Ground-state bootstrap of coupled anharmonic modes

On the whole of ℝ², with ħ = 1, H = ½(p_x² + p_y²) + V and
  V = 0.1x⁴ − 0.5y² + 0.25y⁴ + x²y² + 0.25x³.
Bound the ground energy E₀ on both sides.

Bounds, including derived ones, are rounded outwards (lower ones down, upper ones up). Widths, growth factors and percentages come from the printed numbers, and keep two significant digits.

The ground state is invariant under y → −y. The partial derivatives of V are
  V_x = 0.4x³ + 2xy² + 0.75x²
  V_y = 2x²y + y³ − y
Stationarity, ⟨[H, O]⟩ = 0, gives
  O = xp_x: ⟨p_x²⟩ = 0.4⟨x⁴⟩ + 2⟨x²y²⟩ + 0.75⟨x³⟩
  O = yp_y: ⟨p_y²⟩ = 2⟨x²y²⟩ + ⟨y⁴⟩ − ⟨y²⟩
  O = p_x: 0.4⟨x³⟩ + 2⟨xy²⟩ + 0.75⟨x²⟩ = 0
So E₀ = ⟨ε⟩, with ε = 0.3x⁴ + 3x²y² + 0.75y⁴ + 0.625x³ − y².

Every state has ⟨O†O⟩ ≥ 0, and the ground state also has ⟨O†[H, O]⟩ ≥ 0, as O cannot lower its energy. For O = ∂_x + W, with a polynomial W, these are ⟨P⟩ ≥ 0 and ⟨N⟩ ≥ 0, where
  P = xV_x + W² − W_x, N = ½V_xx − 2WV_x + 0.5|∇W|², and likewise in the other variables.

From below:
  O = ∂_x − 0.2 + 0.8x + 0.2x² + 0.3y²: P₁ = 0.44x⁴ + 2.12x²y² + 0.09y⁴ + 1.07x³ + 0.48xy² + 0.56x² − 0.12y² − 0.72x − 0.76
  O = ∂_y + 0.4y − 1.1xy: P₂ = 3.21x²y² + y⁴ − 0.88xy² − 0.84y² + 1.1x − 0.4
  ε − 0.5P₁ − 0.5P₂ = 0.08x⁴ + 0.335x²y² + 0.205y⁴ + 0.09x³ + 0.2xy² − 0.28x² − 0.52y² − 0.19x + 0.58
This equals 0.23 + Σ vᵀGv, where the positive pivots of G's Gaussian elimination show that it is a sum of squares:
  v = (y², x², x, 1), G = [0.205, 0.1225, 0.076, −0.2638; 0.1225, 0.08, 0.045, −0.16; 0.076, 0.045, 0.04, −0.095; −0.2638, −0.16, −0.095, 0.35], pivots ≈ 0.21, 0.0068, 0.012, 0.0091
  v = (xy, y), G = [0.09, 0.024; 0.024, 0.0076], pivots ≈ 0.090, 0.0012
Hence E₀ ≥ 0.23.

From above:
  O = ∂_x + 1.8x: N₃ = −1.44x⁴ − 7.2x²y² − 2.7x³ + 0.6x² + y² + 0.75x + 1.62
  O = ∂_y + 2.4y: N₄ = −9.6x²y² − 4.8y⁴ + x² + 6.3y² + 2.38
  −ε − 0.24N₃ − 0.17N₄ + 0.09V_x = 0.0456x⁴ + 0.36x²y² + 0.066y⁴ + 0.059x³ + 0.18xy² − 0.2465x² − 0.311y² − 0.18x − 0.7934
This equals −1.21 + Σ vᵀGv:
  v = (y², x², x, 1), G = [0.066, 0.054, 0.0364, −0.16215; 0.054, 0.0456, 0.0295, −0.134; 0.0364, 0.0295, 0.0215, −0.09; −0.16215, −0.134, −0.09, 0.4166], pivots ≈ 0.066, 0.0014, 0.0014, 0.016
  v = (xy, y), G = [0.252, 0.0536; 0.0536, 0.0133], pivots ≈ 0.25, 0.0019
Hence E₀ ≤ 1.21.

Give weight 1 to x and y and weight 2 to each momentum. Both conditions, for all O up to a total weight, and stationarity, for products of two such O, form a semidefinite program in the moments. Its least and greatest ⟨H⟩ bound E₀, and its duals are checked exactly. The width between the bounds is relative to the zero-point energy, E₀ − min V ≈ 1.06.

constraints | free moments | lower | upper | width | seconds
⟨V⟩ with position moments only | 8 | −0.4120 | none | — | 0.01
weight 2, without ⟨O†[H, O]⟩ ≥ 0 | 7 | 0.261 | none | — | 0.02
weight 2 (8 operators) | 10 | 0.261 | 1.169 | 0.86 | 0.03
weight 3 (16 operators) | 20 | 0.635 | 0.743 | 0.10 | 0.05
weight 4 (30 operators) | 30 | 0.64738 | 0.6510 | 0.0034 | 0.1
weight 5 (50 operators) | 48 | 0.64750145 | 0.647515 | 1.3×10⁻⁵ | 0.4
weight 6 (80 operators) | 65 | 0.64750191 | 0.64750202 | 1.0×10⁻⁷ | 2

Trial states give E₀ ≤ 0.689 (Hartree product) and E₀ ≤ 0.64750193 (44 oscillator states a variable). The bootstrap's upper bound passes the first at weight 4.

With constraints left out at weight 4, each bound's distance from the opposite end of the best interval, [0.64750191, 0.64750193], grows by the factor in brackets:

restriction | lower | upper
momenta appear in no product | 0.628 (×160) | 1.127 (×140)
no product of two momenta | 0.64675 (×6.2) | 0.6518 (×1.2)
no O above weight 2 mixes variables | 0.611 (×300) | 0.832 (×53)
⟨O†O⟩ only without momenta | 0.385 (×2200) | 0.839 (×55)
no O of weight 4 acts on y | 0.6421 (×44) | 0.726 (×22)

The same constraints bound other means. The further columns are uncertified.

mean of | certified at weight 4 | a loose optimum at weight 2, without ⟨O†[H, O]⟩ ≥ 0 | Hartree product state
x | [−0.3580, −0.3503] | −0.22 | −0.27
x² | [0.671, 0.684] | 0.74 | 0.56
y² | [0.4598, 0.4663] | 0.83 | 0.44
x²y² | [0.2249, 0.2275] | 0.040 | 0.25
x⁴ | [1.415, 1.455] | 1.58 | 0.93
p_x² | [0.4886, 0.4930] | 0.36 | 0.52

The covariance of x² and y² is in [−0.095, −0.081], so they are anticorrelated. O = y + 0.1xy − 0.09x²y − 0.04y³ has zero mean, ⟨O[H, O]⟩ ≤ 0.3804 and ⟨O²⟩ ≥ 0.362, so E₁ − E₀ ≤ 1.051 (diagonalization gives 0.866). A Gaussian with variances 0.48 and 0.42, centred at (−0.29, 0), gives E₀ ≤ 0.7009, above the best upper bound by 5.0% of the zero-point energy.